Choosing operators to bound an observable: two empty orbitals and two lone pairs of CS at 3.30 Å

CS, with its nuclei 3.30 Å apart along z. We keep 4 electrons in 4 localized RHF/cc-pVDZ orbitals, and freeze the other 18. Filled in the mean field: 1 = pz(C), 2 = px(S). Empty: 3 = px(C), 4 = pz(S).

Let a_p and b_p remove an up and a down electron from orbital p, and E_pq = a_p†a_q + b_p†b_q. Then H = Σ h_pq E_pq + ½ Σ (pq|rs) (E_pq E_rs − δ_qr E_ps) is defined by these rounded integrals, with h_pq = h_qp and (pq|rs) = (qp|rs) = (rs|pq). Any others are set to zero. That can drop small repulsion integrals, apart from their mean field, which we add to h. With that and the rounding, this H is only a model of the active space. Energies are in millihartree.
h11 = −1261, h22 = −1186, h33 = −1253, h44 = −1206, h14 = 11, h23 = −6
(11|11) = 538, (11|22) = 169, (11|33) = 513, (11|44) = 201, (22|22) = 471, (22|33) = 155, (22|44) = 414, (33|33) = 609, (33|44) = 182, (44|44) = 461
(13|13) = 28, (14|14) = 25, (24|24) = 26, (34|34) = 2
(11|14) = 71, (11|23) = 8, (22|14) = −43, (22|23) = −10, (33|14) = 72, (33|23) = 10, (44|14) = −46, (44|23) = −7
(12|24) = −4, (13|34) = 6, (14|23) = 3

E₀ is the lowest energy of this finite-basis H for 4 electrons with total spin 0. ⟨H⟩ is linear in the moments γ_pq = ⟨E_pq⟩ and Γ(pq|rs) = ⟨E_pq E_rs⟩ − δ_qr γ_ps, the spin-free one- and two-electron reduced density matrices (RDMs). As H is real, we can take the state to be real, with γ_pq = γ_qp and Γ(pq|rs) = Γ(rs|pq) = Γ(qp|sr). Minimizing ⟨H⟩ over all values of the moments that meet a chosen set of necessary conditions is a semidefinite program, and gives a lower bound (the variational 2-RDM method, or bootstrap).

Our operators are the excitations E_pq, the triplet excitations M_pq = √6 b_p†a_q, the singlet pairs S_pq = b_q a_p + b_p a_q, the triplet pairs T_pq = √6 a_q a_p, the hole pairs S† and T†, and c_p = √2 a_p and c†. The square roots only clear fractions. Averaging a state over all directions of its spin leaves γ and Γ unchanged, so we always do so, for trial states too. Then γ and Γ determine the averages of our operators' products. Normal ordering gives
⟨E_pq†E_rs⟩ = δ_pr γ_qs + Γ(qp|rs)
⟨M_pq†M_rs⟩ = 3δ_pr γ_qs − Γ(qp|rs) − 2Γ(qs|rp)
⟨S_pq†S_rs⟩ = Γ(pr|qs) + Γ(ps|qr)

The N-representability conditions that we impose are:
- Sum rules, two for the number of electrons and one for the total spin: Σ γ_pp = 4, Σ_r Γ(pq|rr) = 3γ_pq and Σ_r Γ(pr|rq) = 0.
- Box bounds: 0 ≤ γ_pp ≤ 2, 0 ≤ Γ(pp|qq) ≤ 4, and any other γ is within ±1 and Γ within ±2.
- ⟨A†A⟩ ≥ 0 for each single operator A above.
- The square O†O has ⟨O†O⟩ ≥ 0 for every real combination O of the operators in a chosen basis, so that their moment matrix ⟨A†B⟩ is positive semidefinite. It has a block for each type of operator, and the constant 1 counts as type E. Complete blocks give the P (S, T), Q (S†, T†) and G (E, M) conditions.

This H is small enough to diagonalize, so we do that first. To make a trial state, we take the main kets of the exact lowest state, and optimize and round their amplitudes. This trial state, which we don't normalize, gives an upper bound. In its kets, pq creates the singlet pair a_p†b_q† + a_q†b_p†, and pp creates a_p†b_p†.
ψ = 20|14 23⟩ + 10|13 24⟩ − 8|11 23⟩ + 2|23 44⟩ + |14 22⟩
Its energy is U ≈ −3361.504. The orbitals hold 1.09, 1.00, 1.00 and 0.91 electrons. By the gap we mean U minus the lower bound, and by a gain or loss a rise or fall of the lower bound. We also solve with complete blocks beforehand, and use that bound and E₀ to judge our progress and decide when to stop.

We want to bound X = γ33 in the lowest state with this number and spin. It is the number of electrons in orbital 3, and is 0.999 in ψ. That lowest state has ⟨H⟩ ≤ U, so we add that to the conditions, and find the least and the greatest X that they allow. We start from 16 operators, add 5 by a greedy search for the energy's bound, and drop 2 that add little to it. That gives this basis:
Complete blocks: S†
Block E: E11, E14, E22, E33, E44
Block T†: all but T14† and T23†

We first find the interval that complete blocks allow, so that we can stop if ours gets nearly as narrow. At each step we look for single operators or groups of up to three that would rule out the solution at either end, and shortlist them by cheap estimates that use ψ. We try each candidate by solving for both ends again, and keep the one that narrows the interval most per operator. Those that we show or work through are picked afterwards: the winner, the best for each end and for the energy, and a sample that favours the better ones. We give each with the lowest eigenvalue that its block would have at each end's solution, and with what it would gain for the energy's own lower bound. The ends are rounded outwards, and their rises and falls follow from the rounded ends. Choices are made before rounding, and ties or very near ties are broken arbitrarily. Gains, losses and computed bounds follow from the rounded gaps, so a very small gain or loss shows as zero. Moments, matrix entries, weights and other diagnostics are each rounded from unrounded values, so they can disagree in the last digits, or show as zero when small. Numbers are computed in floating point unless they are called proved. Proved bounds are also rounded outwards, and the proof rounds U up. By the minimizer we mean the optimal moments, taken near their analytic centre if they aren't unique.

Step 1. Now 0.408 ≤ X ≤ 1.517, and the gap is 64.0. We try 11 candidates, and show 8.
The solution with the least X has Γ(14|22) = 0.90 (−0.27 in ψ; coefficient −86 in ⟨H⟩, counting every term with this moment) and Γ(23|33) = −0.60 (0.00 in ψ; coefficient 20 in ⟨H⟩). For A = E23, B = E33, C = E14 and D = E22,
⟨A†A⟩ = γ33 + Γ(23|32) = 0.82
⟨A†B⟩ = Γ(23|33) = −0.60, ⟨B†B⟩ = γ33 + Γ(33|33) = 0.45
⟨A†C⟩ = Γ(14|32) = −0.60, ⟨B†C⟩ = Γ(14|33) = −0.40, ⟨C†C⟩ = γ44 + Γ(14|41) = 1.54
⟨A†D⟩ = γ23 + Γ(22|23) = 0.87, ⟨B†D⟩ = Γ(22|33) = 0.41, ⟨C†D⟩ = Γ(14|22) = 0.90, ⟨D†D⟩ = γ22 + Γ(22|22) = 1.91
So O = A + 0.9B + 0.7C − 0.7D has ⟨O†O⟩ = −2.2, against 2.0 in ψ.
add | eigenvalue at the least X | at the greatest | rise of the least X | fall of the greatest | gain for the energy
E23 | −1.0 | −0.24 | 0.160 | 0.088 | 26.5
E41 | −0.30 | −1.2 | 0.103 | 0.278 | 27.0
M14, M41 | 0.084 | −1.8 | 0.000 | 0.085 | 2.4
M23, M33 | −1.3 | 0.80 | 0.031 | 0.000 | 1.4
M32, M33 | −0.87 | −0.13 | 0.014 | 0.002 | 1.6
S11, S14 | 0.81 | −0.80 | 0.000 | 0.087 | 0.1
S11, S22, S44 | 0.63 | −1.5 | 0.000 | 0.091 | 1.4
S11, S23, S44 | 0.50 | −1.5 | 0.000 | 0.110 | 1.9
We keep E41, which moves an electron from pz(C) to pz(S).

Step 2. Now 0.511 ≤ X ≤ 1.239, and the gap is 37.0. We try 10 candidates, and show 5.
The solution with the least X has Γ(11|33) = 0.49 (1.09 in ψ), Γ(13|34) = −0.26 (−0.09 in ψ; coefficient 12 in ⟨H⟩), Γ(34|43) = −0.02 (0.44 in ψ; coefficient 2 in ⟨H⟩), Γ(13|31) = −0.49, Γ(14|33) = −0.33 and Γ(33|44) = 0.53. For O = S13 + 0.7 S34,
⟨O†O⟩ = [Γ(11|33) + Γ(13|31)] + 0.49[Γ(33|44) + Γ(34|43)] + 1.4[Γ(13|34) + Γ(14|33)] = 0.00 + 0.25 − 0.83 = −0.58, against 0.26 in ψ.
add | at the least | at the greatest | rise | fall | energy
E13, E21, E31 | −0.0064 | −0.37 | 0.000 | 0.019 | 0.5
E23 | −0.80 | −0.37 | 0.239 | 0.113 | 26.4
M14, M32, M33 | −2.1 | −0.40 | 0.034 | 0.002 | 0.8
S11, S14, S23 | 0.12 | −0.77 | 0.000 | 0.022 | 1.4
S13, S34 | −0.39 | −0.17 | 0.044 | 0.009 | 0.3
We keep E23, which moves an electron from px(C) to px(S).

Step 3. Now 0.750 ≤ X ≤ 1.126, and the gap is 10.58. We try 8 candidates, and show 6.
The solution with the least X has Γ(11|33) = 0.78 (1.09 in ψ), Γ(14|33) = −0.45 (−0.27 in ψ; coefficient 144 in ⟨H⟩), Γ(34|43) = 0 (0.44 in ψ; coefficient 2 in ⟨H⟩), Γ(13|31) = −0.75, Γ(13|34) = −0.20 and Γ(33|44) = 0.72. For O = S13 + 0.6 S34,
⟨O†O⟩ = [Γ(11|33) + Γ(13|31)] + 0.36[Γ(33|44) + Γ(34|43)] + 1.2[Γ(13|34) + Γ(14|33)] = 0.03 + 0.26 − 0.78 = −0.49, against 0.15 in ψ.
add | at the least | at the greatest | rise | fall | energy
E13, E31, E34 | −0.40 | −0.16 | 0.083 | 0.036 | 1.37
E32 | −0.23 | −0.11 | 0.013 | 0.025 | 1.54
M14, M32 | −0.29 | −0.89 | 0.002 | 0.007 | 0.56
M23, M41, M44 | −0.93 | −1.3 | 0.010 | 0.012 | 1.05
S11, S14, S33 | −0.72 | −0.13 | 0.081 | 0.014 | 2.40
S13, S34 | −0.36 | −0.24 | 0.068 | 0.036 | 0.61
We keep S13 and S34.

Step 4. Now 0.818 ≤ X ≤ 1.090, and the gap is 9.97. We try 11 candidates, and show 6.
The solution with the greatest X has Γ(14|23) = −0.97 (0.01 in ψ; coefficient 6 in ⟨H⟩) and Γ(12|34) = −0.75 (0.01 in ψ; coefficient 0 in ⟨H⟩). For A = M14, B = M32 and C = M23,
⟨A†A⟩ = 3γ44 − 2Γ(11|44) − Γ(14|41) = 0.60
⟨A†B⟩ = −2Γ(13|24) − Γ(14|23) = 1.15, ⟨B†B⟩ = 3γ22 − 2Γ(22|33) − Γ(23|32) = 0.29
⟨A†C⟩ = −2Γ(12|34) − Γ(14|32) = 0.78, ⟨B†C⟩ = −3Γ(23|23) = 0.05, ⟨C†C⟩ = 3γ33 − 2Γ(22|33) − Γ(23|32) = 0.49
So O = A − 0.9B − 0.5C has ⟨O†O⟩ = −1.8, against 1.0 in ψ.
add | at the least | at the greatest | rise | fall | energy
E13, E34 | −0.17 | 0 | 0.012 | 0.000 | 0.24
E32 | −0.16 | −0.20 | 0.011 | 0.026 | 1.57
M14, M23 | −0.44 | −0.23 | 0.014 | 0.004 | 1.30
M14, M23, M32 | −0.66 | −0.90 | 0.019 | 0.010 | 1.71
S11, S14, S33 | −0.59 | −0.12 | 0.057 | 0.009 | 2.12
S12, S24 | −0.094 | −0.41 | 0.001 | 0.014 | 0.23
We keep E32, which moves an electron from px(S) to px(C).

Step 5. Now 0.829 ≤ X ≤ 1.064, and the gap is 8.40. We try 10 candidates, and show 5.
The solution with the greatest X has Γ(13|42) = 0.84 (0.00 in ψ; coefficient 0 in ⟨H⟩), Γ(12|43) = 0.84 (0.00 in ψ; coefficient 0 in ⟨H⟩), γ22 = 1.03, γ44 = 0.93, Γ(11|22) = 0.99, Γ(12|21) = 0.02, Γ(33|44) = 0.98 and Γ(34|43) = 0.03. For O = M34 + 0.9 M12,
⟨O†O⟩ = [3γ44 − 2Γ(33|44) − Γ(34|43)] + 0.81[3γ22 − 2Γ(11|22) − Γ(12|21)] − 1.8[Γ(12|43) + 2Γ(13|42)] = 0.80 + 0.88 − 4.54 = −2.86, against 0.85 in ψ.
add | at the least | at the greatest | rise | fall | energy
M12, M34 | 0.013 | −1.6 | 0.000 | 0.001 | 0.00
M14, M32 | −0.21 | −0.74 | 0.001 | 0.002 | 0.01
S11, S14 | 0 | −0.079 | 0.000 | 0.006 | 0.00
S11, S14, S33 | −0.58 | −0.12 | 0.061 | 0.012 | 3.18
S14, S33 | −0.38 | 0 | 0.019 | 0.000 | 0.74
We keep S11, S14 and S33.

Step 6. Now 0.890 ≤ X ≤ 1.052, and the gap is 5.22. We try 13 candidates, and show 10.
The solution with the greatest X has Γ(14|44) = −0.06 (0.09 in ψ; coefficient −92 in ⟨H⟩), Γ(11|11) = 0.14 (0.19 in ψ), Γ(11|14) = −0.34, Γ(11|44) = 0.84, Γ(14|14) = −0.043, Γ(14|41) = 0.84 and Γ(44|44) = 0.01. For O = S44 + 0.9 S11 + 0.4 S14,
⟨O†O⟩ = 2Γ(44|44) + 1.62Γ(11|11) + 0.16[Γ(11|44) + Γ(14|41)] + 3.6Γ(14|14) + 1.6Γ(14|44) + 1.44Γ(11|14) = 0.02 + 0.23 + 0.27 − 0.15 − 0.10 − 0.49 = −0.22, against 0.004 in ψ.
add | at the least | at the greatest | rise | fall | energy
E13, E24 | −0.36 | −0.79 | 0.000 | 0.000 | 0.00
M12, M34 | −0.21 | −1.7 | 0.000 | 0.000 | 0.00
M14, M23 | −0.40 | −0.055 | 0.004 | 0.000 | 0.05
M14, M23, M32 | −0.74 | −1.0 | 0.008 | 0.006 | 0.46
M14, M23, M41 | −0.67 | −0.69 | 0.009 | 0.005 | 0.45
S12 | −0.00019 | −0.078 | 0.000 | 0.003 | 0.02
S22 | −0.00025 | −0.012 | 0.000 | 0.000 | 0.07
S23, S44 | −0.075 | −0.84 | 0.001 | 0.005 | 0.03
S24 | −0.00090 | −0.037 | 0.000 | 0.003 | 0.03
S44 | −0.0037 | −0.13 | 0.000 | 0.004 | 0.00
We keep M14, M23 and M32.

Step 7. Now 0.8988 ≤ X ≤ 1.0451, and the gap is 4.76. We try 17 candidates, and show 8.
The solution with the least X has Γ(13|24) = 0.20 (0.00 in ψ; coefficient 0 in ⟨H⟩), γ33 = 0.90 (1.00 in ψ), γ22 = 1.07, Γ(13|31) = −0.90 and Γ(24|42) = −0.87. For O = E13 − 0.6 E42,
⟨O†O⟩ = [γ33 + Γ(13|31)] + 0.36[γ22 + Γ(24|42)] − 1.2Γ(13|24) = 0.000 + 0.072 − 0.240 = −0.168, against 0.045 in ψ.
add | at the least | at the greatest | rise | fall | energy
E13, E42 | −0.12 | −0.20 | 0.0080 | 0.0058 | 1.10
E24, E31 | −0.090 | −0.25 | 0.0038 | 0.0076 | 1.15
M22 | −0.14 | −0.0025 | 0.0026 | 0.0000 | 0.00
M33 | −0.17 | −0.019 | 0.0050 | 0.0002 | 0.00
M44 | −0.00028 | −0.018 | 0.0000 | 0.0002 | 0.00
S22, S23, S44 | −0.13 | −0.84 | 0.0078 | 0.0048 | 0.09
S23 | −0.055 | −0.53 | 0.0057 | 0.0012 | 0.00
S24 | −0.00045 | −0.051 | 0.0001 | 0.0014 | 0.00
We keep E13 and E42.

Step 8. Now 0.9068 ≤ X ≤ 1.0393, and the gap is 3.66. We try 22 candidates, and show 9.
The solution with the greatest X has Γ(13|42) = 0.70 (0.00 in ψ; coefficient 0 in ⟨H⟩), γ11 = 1.06, γ22 = 1.01, Γ(13|31) = −1.00 and Γ(24|42) = −0.90. For O = E31 − E42,
⟨O†O⟩ = [γ11 + Γ(13|31)] + [γ22 + Γ(24|42)] − 2Γ(13|42) = 0.06 + 0.11 − 1.40 = −1.23, against 0.19 in ψ.
add | at the least | at the greatest | rise | fall | energy
E12 | −0.025 | −0.00012 | 0.0013 | 0.0000 | 0.05
E24 | −0.39 | −0.69 | 0.0000 | 0.0017 | 0.11
E31 | −0.21 | −0.62 | 0.0000 | 0.0000 | 0.00
M11 | −0.020 | −0.000039 | 0.0005 | 0.0000 | 0.01
M22 | −0.15 | −0.017 | 0.0054 | 0.0003 | 0.06
M33 | −0.22 | −0.0021 | 0.0101 | 0.0001 | 0.03
S12 | −0.0087 | 0 | 0.0006 | 0.0000 | 0.00
S22 | −0.027 | −0.0012 | 0.0036 | 0.0000 | 0.17
S23 | −0.085 | −0.41 | 0.0103 | 0.0009 | 0.09
We keep S23, which takes a singlet pair from px(S) and px(C).

Step 9. Now 0.9171 ≤ X ≤ 1.0384, and the gap is 3.57. We try 22 candidates, and show 10.
The solution with the least X has Γ(14|23) = −0.52 (0.01 in ψ; coefficient 6 in ⟨H⟩) and Γ(22|23) = 0.32 (0.04 in ψ; coefficient −20 in ⟨H⟩). For A = M32, B = M14 and C = M22,
⟨A†A⟩ = 3γ22 − 2Γ(22|33) − Γ(23|32) = 0.52
⟨A†B⟩ = −2Γ(13|24) − Γ(14|23) = 0.40, ⟨B†B⟩ = 3γ44 − 2Γ(11|44) − Γ(14|41) = 0.33
⟨A†C⟩ = −3Γ(22|23) = −0.95, ⟨B†C⟩ = −2Γ(12|24) − Γ(14|22) = −0.09, ⟨C†C⟩ = 3γ22 − 3Γ(22|22) = 2.73
So O = A − 0.8B + 0.3C has ⟨O†O⟩ = −0.19, against 1.2 in ψ.
add | at the least | at the greatest | rise | fall | energy
E21 | −0.066 | −0.0035 | 0.0024 | 0.0000 | 0.05
M11, M22, M41 | −0.26 | −0.11 | 0.0095 | 0.0013 | 0.07
M11, M41, M44 | −0.22 | −0.24 | 0.0066 | 0.0018 | 0.06
M22 | −0.13 | −0.017 | 0.0044 | 0.0002 | 0.03
M41 | −0.11 | −0.0018 | 0.0037 | 0.0000 | 0.01
M41, M44 | −0.22 | −0.19 | 0.0066 | 0.0017 | 0.06
M44 | −0.0037 | −0.029 | 0.0001 | 0.0004 | 0.02
S12 | −0.00021 | −0.000012 | 0.0000 | 0.0000 | 0.00
S22 | −0.10 | −0.0031 | 0.0019 | 0.0000 | 0.13
S22, S44 | −0.10 | −0.13 | 0.0020 | 0.0042 | 0.13
We keep M22, which flips the spin in px(S).

Step 10. Now 0.9215 ≤ X ≤ 1.0382, and the gap is 3.54. We try 21 candidates, and show 7.
The solution with the least X has γ33 = 0.92 (1.00 in ψ) and Γ(13|24) = 0.06 (0.00 in ψ; coefficient 0 in ⟨H⟩). For A = E13, B = E42 and C = E12,
⟨A†A⟩ = γ33 + Γ(13|31) = 0.0179
⟨A†B⟩ = Γ(13|24) = 0.0587, ⟨B†B⟩ = γ22 + Γ(24|42) = 0.192
⟨A†C⟩ = γ23 + Γ(12|31) = 0.046, ⟨B†C⟩ = Γ(12|24) = 0.260, ⟨C†C⟩ = γ22 + Γ(12|21) = 0.89
So O = A − 0.4B + 0.06C has ⟨O†O⟩ = −0.0021, against 0.012 in ψ.
add | at the least | at the greatest | rise | fall | energy
E12 | −0.0018 | −0.00013 | 0.0000 | 0.0000 | 0.00
E21, E24, E34 | −0.083 | −0.11 | 0.0004 | 0.0049 | 0.20
E34 | −0.00036 | −0.00078 | 0.0000 | 0.0000 | 0.01
M11, M41 | −0.31 | −0.12 | 0.0051 | 0.0011 | 0.04
S22 | −0.071 | −0.00038 | 0.0015 | 0.0000 | 0.12
S22, S44 | −0.10 | −0.13 | 0.0024 | 0.0048 | 0.13
S44 | −0.018 | −0.075 | 0.0004 | 0.0016 | 0.01
We keep S22 and S44.

Step 11. Now 0.9239 ≤ X ≤ 1.0334, and the gap is 3.41. We try 16 candidates, and show 7.
The solution with the greatest X has Γ(24|43) = −0.26 (0.00 in ψ; coefficient 0 in ⟨H⟩) and Γ(12|34) = −0.11 (0.01 in ψ; coefficient 0 in ⟨H⟩). For A = M32, B = M41 and C = M44,
⟨A†A⟩ = 3γ22 − 2Γ(22|33) − Γ(23|32) = 0.09
⟨A†B⟩ = −2Γ(12|34) − Γ(14|32) = 0.13, ⟨B†B⟩ = 3γ11 − 2Γ(11|44) − Γ(14|41) = 0.62
⟨A†C⟩ = −Γ(23|44) − 2Γ(24|43) = 0.43, ⟨B†C⟩ = 3γ14 − 3Γ(14|44) = −1.26, ⟨C†C⟩ = 3γ44 − 3Γ(44|44) = 2.65
So O = A − 0.9B − 0.6C has ⟨O†O⟩ = −0.56, against 1.1 in ψ.
add | at the least | at the greatest | rise | fall | energy
E12 | −0.0055 | −0.0087 | 0.0001 | 0.0001 | 0.00
E24 | −0.15 | −0.15 | 0.0000 | 0.0003 | 0.00
E43 | −0.0043 | −0.053 | 0.0002 | 0.0019 | 0.09
M33 | −0.058 | −0.22 | 0.0002 | 0.0024 | 0.00
M41 | −0.089 | −0.010 | 0.0009 | 0.0002 | 0.00
M41, M44 | −0.22 | −0.47 | 0.0046 | 0.0040 | 0.05
S24 | −0.0043 | −0.072 | 0.0001 | 0.0011 | 0.00
We keep M41 and M44.

We have added 19 operators. We stop here to keep the program small. A greedy search for the energy's bound, in which we allow larger groups, would have added E21, E23, E24, E31, E32, E41, M14, M23, M32, M33, M41, M44, S11, S13, S14, S22, S33, S34 and S44 instead.
basis | least X | greatest X | energy's gap
chosen for X | 0.928 | 1.030 | 3.36
chosen for the energy | 0.920 | 1.027 | 3.20
complete | 0.933 | 1.026 | 3.08

For a proof, we bound H + fX from below with our basis, where 1/|f| is about the multiplier of the energy condition at each end. The certificates, rounded to rational numbers and verified in exact arithmetic, prove that in every state with this number and spin:
⟨H⟩ + 87X ≥ −3280.73, so ⟨H⟩ ≤ −3361.50 gives X ≥ 0.928.
⟨H⟩ − 120X ≥ −3485.04, so ⟨H⟩ ≤ −3361.50 gives X ≤ 1.030.
So we have proved 0.928 ≤ X ≤ 1.030 in the lowest state of this H with this number and spin. The exact state from our earlier diagonalization has X ≈ 0.996.